A sum of squares for the Hubbard model on an open ladder of three rungs

The operator cᵢσ removes an electron of spin σ, with nᵢσ = c†ᵢσcᵢσ and nᵢ = nᵢ↑ + nᵢ↓. Summing over both spins, over all sites and over the bonds 1–2, 1–3, 2–4, 3–4, 3–5, 4–6, 5–6, H = −Σ t(c†ᵢσcⱼσ + h.c.) + Σ U nᵢ↑nᵢ↓. There are N particles. Enclose the lowest eigenvalue E₀ for
  (a) t = 2 on 3–4 and 1 elsewhere; U = 2; N = 6
  (b) t = 3; U = 4; N = 2

Bounds are rounded outwards (lower ones down, upper ones up). Unless stated otherwise, percentages come from the rounded numbers as printed.

(a) The aim is to write the energy as a constant plus squares A†A, whose means cannot be negative. H is unchanged by complex conjugation, ↑ ↔ ↓ and the site permutations (1 5)(2 6) and (1 2)(3 4)(5 6). Average the ground state over the group that these generate, and write ≃ between operators that then have equal means. Then H ≃ −8c†₁↑c₂↑ − 16c†₁↑c₃↑ − 8c†₃↑c₄↑ + 8n₁↑n₁↓ + 4n₃↑n₃↓. Take
  A₁ = c₃↑ − c₄↑ − c₅↑ + c₆↑
    A₁†A₁ = n₃↑ + n₄↑ + n₅↑ + n₆↑ − (c†₃↑c₄↑ + c†₃↑c₅↑ − c†₃↑c₆↑ − c†₄↑c₅↑ + c†₄↑c₆↑ + c†₅↑c₆↑ + h.c.) ≃ 2n₁↑ + 2n₃↑ − 2c†₁↑c₂↑ − 4c†₁↑c₃↑ + 4c†₁↑c₄↑ − 2c†₃↑c₄↑
  A₂ = c†₁↑ + c†₂↑ + c†₃↑ + c†₄↑
    A₂†A₂ = 4 − n₁↑ − n₂↑ − n₃↑ − n₄↑ − (c†₁↑c₂↑ + c†₁↑c₃↑ + c†₁↑c₄↑ + c†₂↑c₃↑ + c†₂↑c₄↑ + c†₃↑c₄↑ + h.c.) ≃ 4 − 2n₁↑ − 2n₃↑ − 2c†₁↑c₂↑ − 4c†₁↑c₃↑ − 4c†₁↑c₄↑ − 2c†₃↑c₄↑
  A₃ = n₆↑n₆↓
    A₃² = n₆↑n₆↓ ≃ n₁↑n₁↓
Let W = 2A₁†A₁ + 2A₂†A₂ + 8A₃², and compare it with the energy term by term:
operator | coefficient in W | in H
c†₁↑c₂↑ | 2·(−2) + 2·(−2) = −8 | −8
c†₁↑c₃↑ | 2·(−4) + 2·(−4) = −16 | −16
c†₃↑c₄↑ | 2·(−2) + 2·(−2) = −8 | −8
n₁↑n₁↓ | 8 | 8
n₃↑n₃↓ | 0 | 4
n₃↑ | 2·2 + 2·(−2) = 0 | 0
c†₁↑c₄↑ | 2·4 + 2·(−4) = 0 | 0
n₁↑ | 2·2 + 2·(−2) = 0 | 0
1 | 2·4 = 8 | 0
So H ≃ W − 8 + 4n₃↑n₃↓. As ⟨W⟩ ≥ 0 and products of n's have means in [0, 1] and the other terms in [−½, ½], E₀ ≥ −8.

For an upper bound, take the product (unnormalized; a ket lists its sites' occupations 0, ↑, ↓ or 2, and its own creation operators stand in the order of those sites, ↑ before ↓):
  2|20⟩ + 3|↑↓⟩ − 3|↓↑⟩ + 2|02⟩ on sites 1 and 2, with ⟨c†₁↑c₂↑⟩ = ⟨c†₁↓c₂↓⟩ = 6/13, ⟨n₁↑n₁↓⟩ = ⟨n₂↑n₂↓⟩ = 2/13
  3|20⟩ + 4|↑↓⟩ − 4|↓↑⟩ + 3|02⟩ on sites 3 and 4, with ⟨c†₃↑c₄↑⟩ = ⟨c†₃↓c₄↓⟩ = 12/25, ⟨n₃↑n₃↓⟩ = ⟨n₄↑n₄↓⟩ = 9/50
  2|20⟩ + 3|↑↓⟩ − 3|↓↑⟩ + 2|02⟩ on sites 5 and 6, with ⟨c†₅↑c₆↑⟩ = ⟨c†₅↓c₆↓⟩ = 6/13, ⟨n₅↑n₅↓⟩ = ⟨n₆↑n₆↓⟩ = 2/13
The blocks are created one after another. Between two of them, hopping has mean 0, and densities are independent. This gives −8·(6/13) − 8·(12/25) = −2448/325 from the hopping and 8·(2/13) + 4·(9/50) = 634/325 from the interaction. So ⟨H⟩ = −1814/325 ≤ −5.5815.

Hence −8 ≤ E₀ ≤ −5.5815, a gap of 32% of the energy that the trial state gains by hopping (7.532). Numerically (uncertified) E₀ ≈ −5.8786, so the lower bound has 88% of the slack.

(b) Average as before. Then H ≃ −24c†₁↑c₂↑ − 48c†₁↑c₃↑ − 12c†₃↑c₄↑ + 16n₁↑n₁↓ + 8n₃↑n₃↓. Take
  A₁ = n₃↑ − c†₃↑c₄↑ (a G condition, as squares of one-body operators are called)
    A₁†A₁ = n₃↑ + n₄↑ − n₃↑n₄↑ − (c†₃↑c₄↑ + h.c.) ≃ 2n₃↑ − 2c†₃↑c₄↑ − n₃↑n₄↑
  A₂ = n₆↓ − c†₆↓c₅↓ (a G condition)
    A₂†A₂ = n₅↓ + n₆↓ − n₅↓n₆↓ − (c†₅↓c₆↓ + h.c.) ≃ 2n₁↑ − 2c†₁↑c₂↑ − n₁↑n₂↑
  A₃ = 7n₅↓ − 5c†₅↓c₃↓ (a G condition)
    A₃†A₃ = 25n₃↓ + 49n₅↓ − 25n₃↓n₅↓ − (35c†₃↓c₅↓ + h.c.) ≃ 49n₁↑ + 25n₃↑ − 70c†₁↑c₃↑ − 25n₁↑n₃↑
  (Σn − 2) ≃ −2 + 8n₁↑ + 4n₃↑, whose mean is 0
Let W = 96A₁†A₁ + 192A₂†A₂ + 11A₃†A₃ − 117(Σn − 2):
operator | in W | in 16H
c†₁↑c₂↑ | 192·(−2) = −384 | −384
c†₁↑c₃↑ | 11·(−70) = −770 | −768
c†₃↑c₄↑ | 96·(−2) = −192 | −192
n₁↑n₁↓ | 0 | 256
n₃↑n₃↓ | 0 | 128
n₃↑ | 96·2 + 11·25 − 117·4 = −1 | 0
n₃↑n₄↑ | 96·(−1) = −96 | 0
n₁↑ | 192·2 + 11·49 − 117·8 = −13 | 0
n₁↑n₂↑ | 192·(−1) = −192 | 0
n₁↑n₃↑ | 11·(−25) = −275 | 0
1 | −117·(−2) = 234 | 0
So 16H ≃ W − 234 + 13n₁↑ + n₃↑ + 2c†₁↑c₃↑ + 256n₁↑n₁↓ + 192n₁↑n₂↑ + 275n₁↑n₃↑ + 128n₃↑n₃↓ + 96n₃↑n₄↑. Thus E₀ ≥ (−234 − 1)/16 = −235/16 = −14.6875.

For an upper bound, fill the orbital (3, 3, 4, 4, 3, 3) with both spins. Then γᵢⱼ = ⟨c†ᵢcⱼ⟩ for one spin is the sum of vᵢvⱼ/|v|² over the orbitals v, so γ₁₁ = γ₂₂ = γ₅₅ = γ₆₆ = γ₁₂ = γ₅₆ = 9/68, γ₃₃ = γ₄₄ = γ₃₄ = 4/17, γ₁₃ = γ₂₄ = γ₃₅ = γ₄₆ = 3/17. By Wick's theorem, ⟨nᵢnⱼ⟩ = γᵢᵢγⱼⱼ − γᵢⱼ², without the last term for opposite spins, so ⟨n₁↑n₁↓⟩ = ⟨n₂↑n₂↓⟩ = ⟨n₅↑n₅↓⟩ = ⟨n₆↑n₆↓⟩ = 81/4624, ⟨n₃↑n₃↓⟩ = ⟨n₄↑n₄↓⟩ = 16/289. This gives −24·(9/68) − 48·(3/17) − 12·(4/17) = −246/17 from the hopping and 16·(81/4624) + 8·(16/289) = 209/289 from the interaction. So ⟨H⟩ = −3973/289 ≤ −13.7474.

Hence −14.6875 ≤ E₀ ≤ −13.7474, a gap of 6.5% of the energy that the trial state gains by hopping (14.471). Numerically E₀ ≈ −13.8739, so the lower bound has 87% of the slack. Of the unrounded lower bound's slack in the ground state, in shares rounded to add up, the squares in turn hold 4%, 2%, 8%, and the leftover terms 86%.